Zero-point energy of ⁷⁴Ge¹H from local energies

The ²Π state of ⁷⁴Ge¹H, not rotating and with electron spin ignored, is modelled in cm⁻¹ on the whole line by

H = −33.23 d²/dx² + V, V = 27390y² − 900y³ + 2400y⁴, y = 1 − e⁻ˣ < 1.

Here x = 1.4(r − 1.592) for a bond length r in Å, and the reduced mass 0.99427 u gives the kinetic coefficient K = 33.23. V was fitted to CCSD(T)/def2-TZVPP energies from 1.27 to 2.30 Å (rms error 5 cm⁻¹ about its unrounded minimum) and made to keep a single well outside that range; the rounded numbers define H.

Enclose the lowest eigenvalue E₀, and test the spectroscopic formulas for ⁷⁴Ge¹H against it. All claims are about this model, not about experiment.

Bounds, including any figure marked "at least", are rounded outwards (lower ones down, upper ones up). Slacks and percentages come from the printed numbers.

Expanding, V = 27390(x² − 1.033x³ + 0.7202x⁴ + …). Perturbation theory then gives levels Y₀₀ + ωₑ(v + ½) − ωₑxₑ(v + ½)², with ωₑ = 2√(33.23·27390) = 1908.0563, ωₑxₑ = 30.5675 and Dunham's constant Y₀₀ = 1.2205.

A Morse curve D(y − η)² has levels (2v + 1)√(KD)(1 − η) − K(v + ½)². With D = 27373 and η = 0.00023, V minus that curve is about −0.001448 + 12.59y + 17y² − 900y³ + 2400y⁴, which is at least −0.49 (lowest at y = 0.245). So

E₀ ≥ √(33.23·27373)·0.99977 − 33.23/4 − 0.49 ≥ 944.7.

For A = d/dx + W(y), H = K A†A + U with U = V − KW² + K(1 − y)dW/dy, so E₀ ≥ min U. A linear W repeats the Morse comparison. A term wy² in W would cancel the −900y³ at w ≈ −0.471, and keeps U bounded below for |w| < √(2400/33.23) = 8.50. Take

W = −0.5163 + 28.76y − 0.47y²,
U ≈ 946.84 − 0.08055y − 80.67y² − 1.647y³ + 2393y⁴.

U has minima 946.17 at y = −0.129 and 946.14 at y = 0.130, so E₀ ≥ 946.1. That removes 49% of the Morse bound's slack. It is still 1.5 under the best upper bound below, 947.566306. In an uncertified grid solution the discarded K⟨A†A⟩ accounts for 0.0062 cm⁻¹, and the rest is the mean of U above the bound.

From above, take φ = exp(−28.27x − 28.8e⁻ˣ). Integrating by parts, 57.6⟨yⁿ⁺¹⟩ = (1.06 − n)⟨yⁿ⟩ + n⟨yⁿ⁻¹⟩, so ⟨y⟩ = 0.01840, ⟨y²⟩ = 0.017380281, ⟨y³⟩ = 0.00035535 and ⟨y⁴⟩ = 0.000893255. The kinetic energy is 33.23·28.27/2, and

E₀ ≤ ⟨H⟩ ≈ 469.70605 + 476.04589 − 0.31981 + 2.14381, at most 947.5760.

The local energy Hφ/φ ≈ 947.69 + 57.42y − 172.3y² − 900y³ + 2400y⁴ has variance σ² = 70.126. Also V ≥ 27500(y − 0.0007)² − 5, which puts E₁ above 2786. Temple's inequality, E₀ ≥ ⟨H⟩ − σ²/(E₁ − ⟨H⟩), then lowers ⟨H⟩ by 70.126/(2786 − 947.5760) ≈ 0.03814, to E₀ ≥ 947.5377.

Now multiply φ by a polynomial F(y). Any positive ψ gives Barta's bound E₀ ≥ min Hψ/ψ, which is the factorization with W = −ψ′/ψ; a linear program chooses F for it. Temple's bound uses the F of lowest energy (Ritz's). Each slack is the distance below 947.566306, relative to the anharmonic shift |E₀ − ωₑ/2| = 6.46.

degree ≤ | Barta | slack | Temple | slack | Ritz (upper) | time
0 | 939.3 | 128% | 947.5377 | 0.44% | 947.5760 | 200 ms
2 | 944.1 | 54% | 947.545 | 0.33% | 947.5730 | 400 ms
4 | 946.5 | 17% | 947.56608 | 0.0035% | 947.566353 | 500 ms
6 | 947.533 | 0.52% | 947.566302 | 6.2×10⁻⁵% | 947.566306 | 700 ms
8 | 947.5632 | 0.048% | 947.566305 | 1.5×10⁻⁵% | 947.566306 | 1.2 s

Barta's certificate for degree ≤ 4 is F = 1 − 0.013y + 0.011y² + 0.175y³ + 0.045y⁴. Its local energy dips to 946.53 at y = −0.135 and 946.53 at y = 0.119, while φ has an rms width of 0.13 in y. Sturm's theorem shows that neither F nor (H − 946.5)(Fφ)/φ has a root with y ≤ 1.

Barta's bound passes Temple's for φ alone at degree 8. For ⁷⁴Ge¹H the best enclosure is 947.566305 ≤ E₀ ≤ 947.566306 cm⁻¹. Hence ωₑ/2 = 954.03 is too high by at least 6.4, ωₑ/2 − ωₑxₑ/4 = 946.39 is too low by at least 1.1 and ωₑ/2 − ωₑxₑ/4 + Y₀₀ = 947.6068 is too high by at least 0.040.

Gaps and ratios use the printed bounds unless stated. Intermediate decimals and uncertified values are each rounded from full precision. The final lower bound is the table's at degree 8, and the worked certificates are lower rungs.